Li₃He¹⁰⁺ as a chain with a short middle bond: a lower bound from the local energy of a combination of Slater functions

An electron moves around these fixed nuclei, with positions (x, y, z) in bohr:
  1: charge 2 at (0, 0, −1.529)
  2: charge 3 at (0, 0, −0.619)
  3: charge 3 at (0, 0, 0.081)
  4: charge 3 at (0, 0, 0.991)
E is the ground-state energy. In atomic units, without the constant repulsion between the nuclei, H = −∇²/2 + V, where V is the sum over the nuclei of −(charge)/(distance from the nucleus). Write Δ for ∇².
A variational calculation with many Gaussians gives E ≈ −13.91 (computed). The task is to prove a lower bound without a basis set.

Terms that are alike share a coefficient, and are written as sums:
  Σ is over all the nuclei
  Σ_A is over nucleus 1
  Σ_B is over nucleus 2
  Σ_C is over nucleus 3
  Σ_D is over nucleus 4
  Σ_K is over the pair (2, 3), 0.70 apart
  Σ_L is over the pair (1, 2), 0.91 apart
  Σ_M is over the pair (3, 4), 0.91 apart
Inside a sum, a is the electron's distance from the first nucleus and b from the second. So |∇a| = 1 and Δa = 2/a, and c = ∇a·∇b is the cosine of the angle between the directions to the two nuclei. Also r² = x² + y² + z².

For a positive function P, which may have cusps but no kink across a surface, the local energy of φ = P is
  W = Hφ/φ = V − ΔP/(2P).
For any state ψ, integration by parts gives ⟨ψ|H − W|ψ⟩ = ∫|∇ψ − ψ∇φ/φ|²/2 ≥ 0, so E ≥ inf W (Barta's inequality). If P is a linear combination of fixed functions, W ≥ a given bound is one linear constraint on the coefficients for each point, so the best bound comes from linear programs, and needs no integrals. Only a few constraints are active. Adding a multiple of f to P changes W at the rate ((V − W)f − Δf/2)/P. The sum of these rates, weighted by the active constraints' Lagrange multipliers, is the rate at which the best bound starts to change, so it gives the coefficient's sign. The exception is an f that outgrows P far away, as a negative coefficient would then make P negative. Limits are for ε → 0⁺. Where W diverges, the constraint is that its leading coefficient is not negative, and the rates are those of that coefficient. The rates use the printed coefficients. Multipliers and optimized values are only computed. The multipliers add up to 1, apart from those where W diverges, and negligible ones are left out. “Proved” means that P > 0 and W ≥ the bound were verified for all configurations by interval arithmetic on boxes, with 1/r as a coordinate far away, and with each pole bounded through its coefficient. Proved bounds are rounded down, and the gaps and their percentages come from the bounds and E as printed.

Far away, W tends to −k²/2 if P falls off as exp(−kr), so the bound can only approach E if k ≤ √(−2E) ≈ 5.27. Start with equal orbitals on all the nuclei, P = Σ(exp(−4.9a)). At a nucleus, W has a pole with coefficient 4.9/P minus the charge. For one nucleus of each kind:
  nucleus 1: P ≈ 1.012, coefficient 2.842
  nucleus 2: P ≈ 1.044, coefficient 1.693
  nucleus 3: P ≈ 1.044, coefficient 1.693
  nucleus 4: P ≈ 1.012, coefficient 1.842
No pole is negative, and E ≥ −19.3 is proved, which leaves a gap of 5.4 to the computed E. W is lowest at (0, 0, −0.27), 0.35 from nuclei 2 and 3, which is constraint (1).

Each new term comes from a scan of simple ones, with exponents and constants sized from the variational calculation. Every candidate in turn is added, with all the coefficients roughly optimized, and is set aside if that fails or makes them very large. One of the rest is picked by how close its bound comes to the computed E, with a penalty for a long formula. The other candidates shown are sampled afterwards, favouring those that gain, but leaving out any that beat it or nearly tie. Pairs of the candidates shown are tried too, though some may be skipped. A pair is kept only if it looks clearly better than those tried that include the term picked and have no tiny coefficient. The search also tries dropping a term that it added earlier. These tries are reported only when they are adopted.

Round 1. About 120 candidates are tried for a term βf, including these:
  f = Σ_D(exp(−4.9a)), Δf = Σ_D((24.01 − 9.8/a) exp(−4.9a)).
  f = z² exp(−4.9√(0.2 + r²))/(0.2 + r²), Δf = (2/(0.2 + r²) − 34.3z²/((0.2 + r²)√(0.2 + r²)) − 14z²/(0.2 + r²)² + 24.01r²z²/(0.2 + r²)² + 24.5r²z²/((0.2 + r²)²√(0.2 + r²)) + 8r²z²/(0.2 + r²)³) exp(−4.9√(0.2 + r²)).
  f = exp(−4.9√(0.5 + r²)), Δf = (24.01r²/(0.5 + r²) + 4.9r²/((0.5 + r²)√(0.5 + r²)) − 14.7/√(0.5 + r²)) exp(−4.9√(0.5 + r²)).
  f = Σ_D(exp(−10a)), Δf = Σ_D((100 − 20/a) exp(−10a)).
  f = Σ_L(exp(−2.45a − 4.9b)), Δf = Σ_L((−4.9/a − 9.8/b + 6.0025(5 + 4c)) exp(−2.45a − 4.9b)).
  f = Σ_A(exp(−4.9a)), Δf = Σ_A((24.01 − 9.8/a) exp(−4.9a)).
With all the coefficients optimized again:
  f | rate at (1) | best β | bound
  Σ_D(exp(−4.9a)) | −0.057 | no gain (meaning under about 1% of what is left to gain)
  z² exp(−4.9√(0.2 + r²))/(0.2 + r²) | 1.7 | 0.88 | −17.9
  exp(−4.9√(0.5 + r²)) | 0.40 | 14 | −17.2
  Σ_D(exp(−10a)) | −0.00040 | no gain
  Σ_L(exp(−2.45a − 4.9b)) | −0.29 | −0.81 | −19.0
  Σ_A(exp(−4.9a)) | −0.057 | −0.98 | −19.2
Keep exp(−4.9√(0.5 + r²)), so that P = Σ(exp(−4.9a)) + β exp(−4.9√(0.5 + r²)).
With β = 14, E ≥ −17.2 is proved, which leaves a gap of 3.3.
At the optimum, the active constraint is:
  (1) (0, 0, −0.38), 0.24 from nucleus 2: multiplier 1

Round 2. About 120 candidates are tried for a term γf, including these:
  f = Σ_A(exp(−10a)), Δf = Σ_A((100 − 20/a) exp(−10a)).
  f = Σ_C(exp(−4.9a)), Δf = Σ_C((24.01 − 9.8/a) exp(−4.9a)).
  f = Σ_A(exp(−4.9a)/(1 + a)), Δf = Σ_A((−9.8/(a(1 + a)) + 24.01/(1 + a) − 2/(a(1 + a)²) + 9.8/(1 + a)² + 2/(1 + a)³) exp(−4.9a)).
  f = z exp(−10√(0.2 + r²)), Δf = (100r²z/(0.2 + r²) + 10r²z/((0.2 + r²)√(0.2 + r²)) − 50z/√(0.2 + r²)) exp(−10√(0.2 + r²)).
  f = z² exp(−4.9√(0.5 + r²))/(0.5 + r²), Δf = (2/(0.5 + r²) − 34.3z²/((0.5 + r²)√(0.5 + r²)) − 14z²/(0.5 + r²)² + 24.01r²z²/(0.5 + r²)² + 24.5r²z²/((0.5 + r²)²√(0.5 + r²)) + 8r²z²/(0.5 + r²)³) exp(−4.9√(0.5 + r²)).
  f = Σ_K((a − b) exp(−4.9a)), Δf = Σ_K((2/a − 9.8(a − b)/a − 2/b + 9.8(c − 1) + 24.01(a − b)) exp(−4.9a)).
  f = Σ_A(exp(−4.9a)/(0.5 + a)), Δf = Σ_A((−9.8/(a(0.5 + a)) + 24.01/(0.5 + a) − 2/(a(0.5 + a)²) + 9.8/(0.5 + a)² + 2/(0.5 + a)³) exp(−4.9a)).
With all the coefficients optimized again:
  f | rate at (1) | best γ | bound
  Σ_A(exp(−10a)) | −0.00070 | no gain
  Σ_C(exp(−4.9a)) | −1.1 | −0.38 | −16.8
  Σ_A(exp(−4.9a)/(1 + a)) | −0.038 | no gain
  z exp(−10√(0.2 + r²)) | −0.019 | −19 | −16.8
  z² exp(−4.9√(0.5 + r²))/(0.5 + r²) | 0.076 | 20 | −16.5
  Σ_K((a − b) exp(−4.9a)) | 3.2 | 0.11 | −16.9
  Σ_A(exp(−4.9a)/(0.5 + a)) | −0.051 | no gain
Keep z² exp(−4.9√(0.5 + r²))/(0.5 + r²), so that P = Σ(exp(−4.9a)) + β exp(−4.9√(0.5 + r²)) + γz² exp(−4.9√(0.5 + r²))/(0.5 + r²).
With γ = 20 and β = 8, E ≥ −16.6 is proved, which leaves a gap of 2.7.
At the optimum, the active constraints are:
  (1) (0, 0, −1.04), 0.42 from nucleus 2: multiplier 0.81
  (2) (0.004, 0, −0.134), 0.22 from nucleus 3: multiplier 0.19

Round 3. About 120 candidates are tried for a term δf, including these:
  f = Σ_M(ab exp(−5a − 5b)), Δf = Σ_M((2a/b + 2b/a − 10a(2 + c) − 10b(2 + c) + 2c + 50ab(1 + c)) exp(−5a − 5b)).
  f = Σ_K(ab exp(−7.5a − 7.5b)), Δf = Σ_K((2a/b + 2b/a − 15a(2 + c) − 15b(2 + c) + 2c + 112.5ab(1 + c)) exp(−7.5a − 7.5b)).
  f = Σ_L((a − b)² exp(−2.45a − 2.45b)), Δf = Σ_L((4(a − b)/a − 4.9(a − b)²/a − 4(a − b)/b − 4.9(a − b)²/b + 4(1 − c) + 12.005(1 + c)(a − b)²) exp(−2.45a − 2.45b)).
  f = Σ_M(b exp(−4.9a)), Δf = Σ_M((2/b − 9.8b/a + 24.01b − 9.8c) exp(−4.9a)). It outgrows P far away, so δ ≥ 0.
  f = Σ_L(b² exp(−4.9a)), Δf = Σ_L((6 − 9.8b²/a + 24.01b² − 19.6bc) exp(−4.9a)). It outgrows P far away, so δ ≥ 0.
  f = z exp(−4.9√(0.2 + r²))/(0.2 + r²), Δf = (−24.5z/((0.2 + r²)√(0.2 + r²)) − 10z/(0.2 + r²)² + 24.01r²z/(0.2 + r²)² + 24.5r²z/((0.2 + r²)²√(0.2 + r²)) + 8r²z/(0.2 + r²)³) exp(−4.9√(0.2 + r²)).
With all the coefficients optimized again:
  f | rates at (1), (2) | weighted sum | best δ | bound
  Σ_M(ab exp(−5a − 5b)) | −0.000036, −0.00050 | −0.00012 | no gain
  Σ_K(ab exp(−7.5a − 7.5b)) | −0.00078, 0.021 | 0.0034 | 18 | −16.46
  Σ_L((a − b)² exp(−2.45a − 2.45b)) | −1.6, −0.12 | −1.3 | −4.1 | −15.93
  Σ_M(b exp(−4.9a)) | −0.13, 3.7 | 0.60 | 0.71 | −16.39
  Σ_L(b² exp(−4.9a)) | −2.5, −0.0032 | −2.0 | no gain
  z exp(−4.9√(0.2 + r²))/(0.2 + r²) | 0.071, −3.3 | −0.57 | −0.18 | −16.45
Keep Σ_L((a − b)² exp(−2.45a − 2.45b)), so that P = Σ(exp(−4.9a)) + β exp(−4.9√(0.5 + r²)) + γz² exp(−4.9√(0.5 + r²))/(0.5 + r²) + δ Σ_L((a − b)² exp(−2.45a − 2.45b)).
With δ = −4, γ = 20 and β = 9, E ≥ −16 is proved, which leaves a gap of 2.1.
At the optimum, the active constraints are:
  (1) (0, 0, −0.145), 0.23 from nucleus 3: multiplier 0.63
  (2) (0, 0, −0.425), 0.19 from nucleus 2: multiplier 0.34
  (3) (0.19, 0, −0.7), 0.21 from nucleus 2: multiplier 0.03

Round 4. So far k = 4.9. Try other values in P = Σ(exp(−ka)) + β exp(−k√(0.5 + r²)) + γz² exp(−k√(0.5 + r²))/(0.5 + r²) + δ Σ_L((a − b)² exp(−0.5ka − 0.5kb)), optimizing the coefficients for each:
  k = 3.7: −17.00
  k = 4.2: −16.56
  k = 4.5: −16.30
  k = 4.9: −15.93
  k = 5.2: −15.75
Keep k = 5.2, so that P = Σ(exp(−5.2a)) + β exp(−5.2√(0.5 + r²)) + γz² exp(−5.2√(0.5 + r²))/(0.5 + r²) + δ Σ_L((a − b)² exp(−2.6a − 2.6b)).
With δ = −3, γ = 23 and β = 13, E ≥ −15.79 is proved, which leaves a gap of 1.9.
At the optimum, the active constraints are:
  (1) (0, 0, −0.13), 0.21 from nucleus 3: multiplier 0.52
  (2) (0.28, 0, −0.76), 0.31 from nucleus 2: multiplier 0.28
  (3) (0, 0, −0.4), 0.22 from nucleus 2: multiplier 0.2

Round 5. About 120 candidates are tried for a term ηf, including these:
  f = Σ_K((b² − a²) exp(−15b)), Δf = Σ_K((30a²/b − 90b − 225a² + 60ac + 225b²) exp(−15b)).
  f = Σ_L(a exp(−5.2b)), Δf = Σ_L((2/a − 10.4a/b + 27.04a − 10.4c) exp(−5.2b)). It outgrows P far away, so η ≥ 0.
  f = Σ_C(exp(−5.2a)), Δf = Σ_C((27.04 − 10.4/a) exp(−5.2a)).
  f = Σ_L(ab exp(−2.6a − 2.6b)), Δf = Σ_L((2a/b + 2b/a − 5.2a(2 + c) − 5.2b(2 + c) + 2c + 13.52ab(1 + c)) exp(−2.6a − 2.6b)). It outgrows P far away, so η ≥ 0.
  f = Σ_K((b² − a²) exp(−10b)), Δf = Σ_K((20a²/b − 60b − 100a² + 40ac + 100b²) exp(−10b)).
  f = z exp(−5.2√(0.2 + r²))/(0.2 + r²), Δf = (−26z/((0.2 + r²)√(0.2 + r²)) − 10z/(0.2 + r²)² + 27.04r²z/(0.2 + r²)² + 26r²z/((0.2 + r²)²√(0.2 + r²)) + 8r²z/(0.2 + r²)³) exp(−5.2√(0.2 + r²)).
  f = Σ_B(a exp(−5.2a)), Δf = Σ_B((2/a − 20.8 + 27.04a) exp(−5.2a)). It outgrows P far away, so η ≥ 0.
With all the coefficients optimized again:
  f | rates at (1), (2), (3) | weighted sum | best η | bound
  Σ_K((b² − a²) exp(−15b)) | 1.8, −0.00029, 0.0056 | 0.94 | 0.19 | −15.61
  Σ_L(a exp(−5.2b)) | −1.27, −0.286, 3.55 | −0.030 | no gain
  Σ_C(exp(−5.2a)) | 1.1, −0.33, −1.5 | 0.18 | 0.19 | −15.73
  Σ_L(ab exp(−2.6a − 2.6b)) | −0.0478, 0.155, −0.0592 | 0.0067 | no gain
  Σ_K((b² − a²) exp(−10b)) | 2.7, −0.0074, 0.097 | 1.4 | 0.30 | −15.47
  z exp(−5.2√(0.2 + r²))/(0.2 + r²) | −2.8, 0.16, −0.56 | −1.5 | −0.22 | −15.56
  Σ_B(a exp(−5.2a)) | −0.27, 1.8, 0.58 | 0.48 | 0.61 | −15.67
Keep Σ_K((b² − a²) exp(−10b)), so that P = Σ(exp(−5.2a)) + β exp(−5.2√(0.5 + r²)) + γz² exp(−5.2√(0.5 + r²))/(0.5 + r²) + δ Σ_L((a − b)² exp(−2.6a − 2.6b)) + η Σ_K((b² − a²) exp(−10b)).
With η = 0.3, δ = −2, γ = 30 and β = 11.3, E ≥ −15.5 is proved, which leaves a gap of 1.6.

Round 6. About 120 candidates are tried for a term ζf, including these:
  f = Σ_K((b − a) exp(−5.2b)), Δf = Σ_K((−2/a + 2/b − 10.4(b − a)/b + 10.4(c − 1) + 27.04(b − a)) exp(−5.2b)).
  f = Σ_K(ab exp(−2.6a − 2.6b)), Δf = Σ_K((2a/b + 2b/a − 5.2a(2 + c) − 5.2b(2 + c) + 2c + 13.52ab(1 + c)) exp(−2.6a − 2.6b)). It outgrows P far away, so ζ ≥ 0.
  f = Σ_M(exp(−2.6a − 2.6b)/(a + b)), Δf = Σ_M((−5.2/(a(a + b)) − 5.2/(b(a + b)) + 13.52(1 + c)/(a + b) − 2/(a(a + b)²) − 2/(b(a + b)²) + 10.4(1 + c)/(a + b)² + 4(1 + c)/(a + b)³) exp(−2.6a − 2.6b)).
  f = Σ_B(a exp(−5.2a)). It outgrows P far away, so ζ ≥ 0.
  f = Σ_B(a² exp(−10a)), Δf = Σ_B((6 − 60a + 100a²) exp(−10a)).
  f = Σ_L(exp(−2.6a − 2.6b)/(a + b)), Δf = Σ_L((−5.2/(a(a + b)) − 5.2/(b(a + b)) + 13.52(1 + c)/(a + b) − 2/(a(a + b)²) − 2/(b(a + b)²) + 10.4(1 + c)/(a + b)² + 4(1 + c)/(a + b)³) exp(−2.6a − 2.6b)).
With all the coefficients optimized again:
  f | best ζ | bound
  Σ_K((b − a) exp(−5.2b)) | no gain
  Σ_K(ab exp(−2.6a − 2.6b)) | 0.59 | −15.39
  Σ_M(exp(−2.6a − 2.6b)/(a + b)) | no gain
  Σ_B(a exp(−5.2a)) | 0.83 | −15.19
  Σ_B(a² exp(−10a)) | 4.2 | −15.21
  Σ_L(exp(−2.6a − 2.6b)/(a + b)) | 0.24 | −15.40
Keep Σ_B(a exp(−5.2a)), so that P = Σ(exp(−5.2a)) + β exp(−5.2√(0.5 + r²)) + γz² exp(−5.2√(0.5 + r²))/(0.5 + r²) + δ Σ_L((a − b)² exp(−2.6a − 2.6b)) + η Σ_K((b² − a²) exp(−10b)) + ζ Σ_B(a exp(−5.2a)).
With ζ = 0.8, η = 0.34, δ = −4, γ = 22 and β = 10.6, E ≥ −15.21 is proved, which leaves a gap of 1.3.

So far, P = Σ(exp(−5.2a)) + 10.6 exp(−5.2√(0.5 + r²)) + 22z² exp(−5.2√(0.5 + r²))/(0.5 + r²) − 4 Σ_L((a − b)² exp(−2.6a − 2.6b)) + 0.34 Σ_K((b² − a²) exp(−10b)) + 0.8 Σ_B(a exp(−5.2a))
gives E ≥ −15.21. The gap is 9.3% of the binding energy, −E.

The search went further. Those steps are left out, as each gained little or was not proved, but they did lead to a better bound. The best one proved is E ≥ −15.13, which leaves a gap of 1.2, and comes from
  P = Σ(exp(−5.2a)) + 15 exp(−5.2√(0.5 + r²)) + 28z² exp(−5.2√(0.5 + r²))/(0.5 + r²) − 2 Σ_L((a − b)² exp(−2.6a − 2.6b)) + 0.2 Σ_K((b² − a²) exp(−10b)) + 0.8 Σ_B(a exp(−5.2a)) + 60 Σ_K(ab exp(−7.5a − 7.5b)).